Rydberg blockade on an 8×6 array, at detuning Δ = 1

48 atoms sit on a square grid of spacing 1:
  1  2  3  4  5  6
  7  8  9 10 11 12
 13 14 15 16 17 18
 19 20 21 22 23 24
 25 26 27 28 29 30
 31 32 33 34 35 36
 37 38 39 40 41 42
 43 44 45 46 47 48
A radius of 1.6 blockades 152 pairs. No such pair may be doubly excited. In units of half the Rabi frequency, H = −Σ σˣᵢ − Δk on the allowed configurations, where k counts excited atoms and Δ = 1. Bound the lowest energy E₀.

Bounds, including those on Hψ/ψ, ⟨k⟩ and the cliques' levels, are rounded outwards (lower ones down, upper ones up). Widths come from the printed bounds.

Keeping the blockade only inside the cliques {1,2,7,8}, {3,4,9,10}, {5,6,11,12}, {13,14,19,20}, {15,16,21,22}, {17,18,23,24}, {25,26,31,32}, {27,28,33,34}, {29,30,35,36}, {37,38,43,44}, {39,40,45,46}, {41,42,47,48} enlarges the space, which can only lower the energy. Each clique is then a superatom whose drive grows as √size, with lowest level −(1 + √(1 + 4×4))/2 > −2.562, so E₀ ≥ −12×2.562 = −30.744. Keeping it inside the larger parts {1…24} and {25…48}, with 4375 and 4375 states, certified diagonalization gives E₀ ≥ −13.509 − 13.509 = −27.018.

Off-diagonal elements are ≤ 0, so E₀ ≥ min Hψ/ψ for any ψ > 0 (Barta). The N(k) configurations with k excitations leave at most F(k) atoms free to be excited. Take ψ = 0.64ᵏ. Then Hψ/ψ (last column) is lowest for an excited set that leaves the most free:
k | N | such a set | F | −k/0.64 − k − 0.64F ≥
0 | 1 | {} | 48 | −30.72
1 | 48 | {1} | 44 | −30.73
2 | 976 | {1,3} | 40 | −30.73
3 | 11,048 | {1,3,5} | 36 | −30.73
4 | 77,030 | {1,3,5,13} | 32 | −30.73
5 | 346,144 | {1,3,5,13,15} | 28 | −30.74
6 | 1,021,254 | {1,3,5,13,15,17} | 24 | −30.74
7 | 1,982,188 | {1,3,5,13,15,17,25} | 20 | −30.74
8 | 2,501,726 | {1,3,5,13,15,17,25,27} | 16 | −30.74
9 | 1,997,256 | {1,3,5,13,15,17,25,27,29} | 12 | −30.75
10 | 956,480 | {1,3,5,13,15,17,25,27,29,37} | 8 | −30.75
11 | 246,928 | {1,3,5,13,15,17,25,27,29,37,39} | 4 | −30.75
12 | 26,040 | {1,3,5,13,15,17,25,27,29,37,39,41} | 0 | −30.75
So this ψ gives E₀ ≥ −30.75. From above, ψ = 0.65ᵏ weights the rows by N×0.4225ᵏ ≈ 1, 20.3, 174, 833, 2455, 4660, 5809, 4764, 2540, 857, 173, 18.9, 0.842. The unrounded weights give ⟨k⟩ ≥ 6.0149, so E₀ ≤ −(1 + 2/0.65)⟨k⟩ ≤ −24.52.

Now let ψ be any function of k. Barta gives E₀ ≥ −30.74 if every ratio r(k) = ψ(k+1)/ψ(k) has F(k)r(k) ≤ 30.74 − k − k/r(k−1). Rounding each down:
  r(0) = 30.74/48 → 0.6404
  r(1) = (30.74 − 1 − 1/0.6404)/44 → 0.6404
  r(2) = (30.74 − 2 − 2/0.6404)/40 → 0.6404
  r(3) = (30.74 − 3 − 3/0.6404)/36 → 0.6404
  r(4) = (30.74 − 4 − 4/0.6404)/32 → 0.6404
  r(5) = (30.74 − 5 − 5/0.6404)/28 → 0.6404
  r(6) = (30.74 − 6 − 6/0.6404)/24 → 0.6404
  r(7) = (30.74 − 7 − 7/0.6404)/20 → 0.6404
  r(8) = (30.74 − 8 − 8/0.6404)/16 → 0.6404
  r(9) = (30.74 − 9 − 9/0.6404)/12 → 0.6405
  r(10) = (30.74 − 10 − 10/0.6405)/8 → 0.6408
  r(11) = (30.74 − 11 − 11/0.6408)/4 → 0.6434
and finally 30.74 − 12 − 12/0.6434 ≈ 0.089 ≥ 0. This is a tridiagonal eigenproblem with squared off-diagonals (k+1)F(k) = 48, 88, 120, 144, 160, 168, 168, 160, 144, 120, 88, 48. Rayleigh's upper bound replaces F(k) by its mean (k+1)N(k+1)/N(k), giving 48, 81.3, 102, 112, 112, 106, 95.1, 80.8, 64.7, 47.9, 31.2, 15.2.

Barta's and Rayleigh's bounds, each optimized separately, with parameters counted after symmetry and widths relative to the 12.59 that driving provably gains below −12:
  ψ(k), from the two tridiagonal eigenvalues (12 parameters): [−30.74, −24.59], 49%
The larger parts do better from below, and narrow that to [−27.018, −24.59], 19%.

Elsewhere ψ(k) gives [−9.95, −9.03] at Δ = −4, [−24.01, −19.34] at Δ = 0, [−38.84, −31.86] at Δ = 2 and [−242.38, −240.76] at Δ = 20. For large Δ the ends approach −12Δ − 48/Δ and −12Δ − 15.2/Δ.